Free energy of the repulsive lattice gas on the square lattice

The infinite square lattice has a site at each integer (x,y). Bonds join sites that differ by (1,0) or (0,1). Each site holds n = 0 or 1 particles. The Boltzmann weight has a factor (1/3)^(nᵢnⱼ) for each bond and 10^nᵢ for each site. Bound κ = lim Z^(1/N), where Z sums these weights on a rectangle of N sites with free boundaries. The free energy per site is −kT ln κ.

Bounds are rounded outwards (lower ones down, upper ones up). Gaps and percentages come from the printed numbers.

Let λₙ and μₙ be the growth factors of Z per row on an open strip and on a cylinder, with rows of n sites. Building Z column by column instead uses a matrix S that is symmetric, because the weights are mirror symmetric. Rayleigh's principle for S, with half of a strip as trial vector, gives κ^(n−m) ≥ λₙ/λₘ for odd m < n, and tr Sⁿ gives κⁿ ≤ μₙ for even n (Calkin–Wilf).

Each growth factor is the top eigenvalue of a transfer matrix T. Rows equivalent under spatial symmetry form one class. Entry (i, j) sums the weights of all rows of class j that can follow one of class i.

Strip of 1, on 0, 1: 3T = [3 30; 3 10], so λ₁ = (13 + √409)/6 ≈ 5.5373.
Strip of 2, on 00, 01, 11: 27T = [27 540 900; 27 360 300; 27 180 100] maps (26, 14, 7) to (14562, 7842, 3922), so 14562/26 ≤ 27λ₂ ≤ 3922/7. Numerically, λ₂ ≈ 20.747.
Cylinder of 2, joined both ways round, on 00, 01, 11: 81T = [81 1620 900; 81 1080 300; 81 540 100] maps (52, 32, 17) to (71352, 43872, 23192), so 23192/17 ≤ 81μ₂ ≤ 71352/52. Numerically, μ₂ ≈ 16.917.
Strip of 3, on 000, 001, 010, 011, 101, 111: 243T = [243 4860 2430 16200 24300 27000; 243 3240 2430 10800 8100 9000; 243 4860 810 5400 24300 9000; 243 3240 810 3600 8100 3000; 243 1620 2430 5400 2700 3000; 243 1620 810 1800 2700 1000] maps (33, 17, 21, 10, 9, 5) to (657369, 340029, 425349, 204009, 179889, 99869), so 657369/33 ≤ 243λ₃ ≤ 204009/10. Numerically, λ₃ ≈ 82.816.
Cylinder of 3, on 000, 001, 011, 111: 729T = [729 21870 72900 27000; 729 17010 40500 9000; 729 12150 18900 3000; 729 7290 8100 1000] maps (38, 23, 13, 7) to (1667412, 1008432, 573852, 307672), so 1008432/23 ≤ 729μ₃ ≤ 573852/13. Numerically, μ₃ ≈ 60.345.

Each eigenvalue lies between a Rayleigh quotient and the largest ratio (Tv)ᵢ/vᵢ of a positive vector (Collatz–Wielandt), and what follows uses those enclosures unrounded, or the exact values. The table skips some odd n, takes the best m, and gives the least gap so far in ln κ over the estimated entropy, Δ ≈ 0.601 per site.
n | m | κ ≥ | κ ≤ | gap/Δ | time
2 | 1 | 3.7468 | 4.1131 | 16% | <0.01 s
3 | 1 | 3.8673 | – | 10% | <0.01 s
4 | 3 | 3.9547 | 3.9701 | 0.65% | <0.01 s
5 | 3 | 3.9577 | – | 0.52% | <0.01 s
6 | 5 | 3.9597 | 3.9611 | 0.059% | <0.01 s
8 | 7 | 3.95991 | 3.96008 | 0.0071% | <0.01 s
10 | 9 | 3.959921 | 3.959945 | 0.0010% | <0.01 s
12 | 11 | 3.9599219 | 3.9599257 | 0.00016% | 0.03 s
14 | 13 | 3.95992199 | 3.95992261 | 2.6×10⁻⁵% | 0.1 s
16 | 15 | 3.95992199 | 3.95992210 | 4.6×10⁻⁶% | 0.7 s

Parity matters here: λ₃/λ₂ = 3.992 exceeds κ and μ₃^(1/3) = 3.922 is below κ. In ln κ, the row n = 4 lies 0.22% of Δ below the best lower bound and 0.43% above the best upper one, whereas the naive λ₄^(1/4) = 4.254 lies 12% above the upper.

Altogether 1.376224325 ≤ ln κ ≤ 1.376224354. Averaging each interaction independently, like Pauling, gives κ ≈ 11 × (163/363)² = 2.2180, whose logarithm lies 96% of Δ below the lower bound.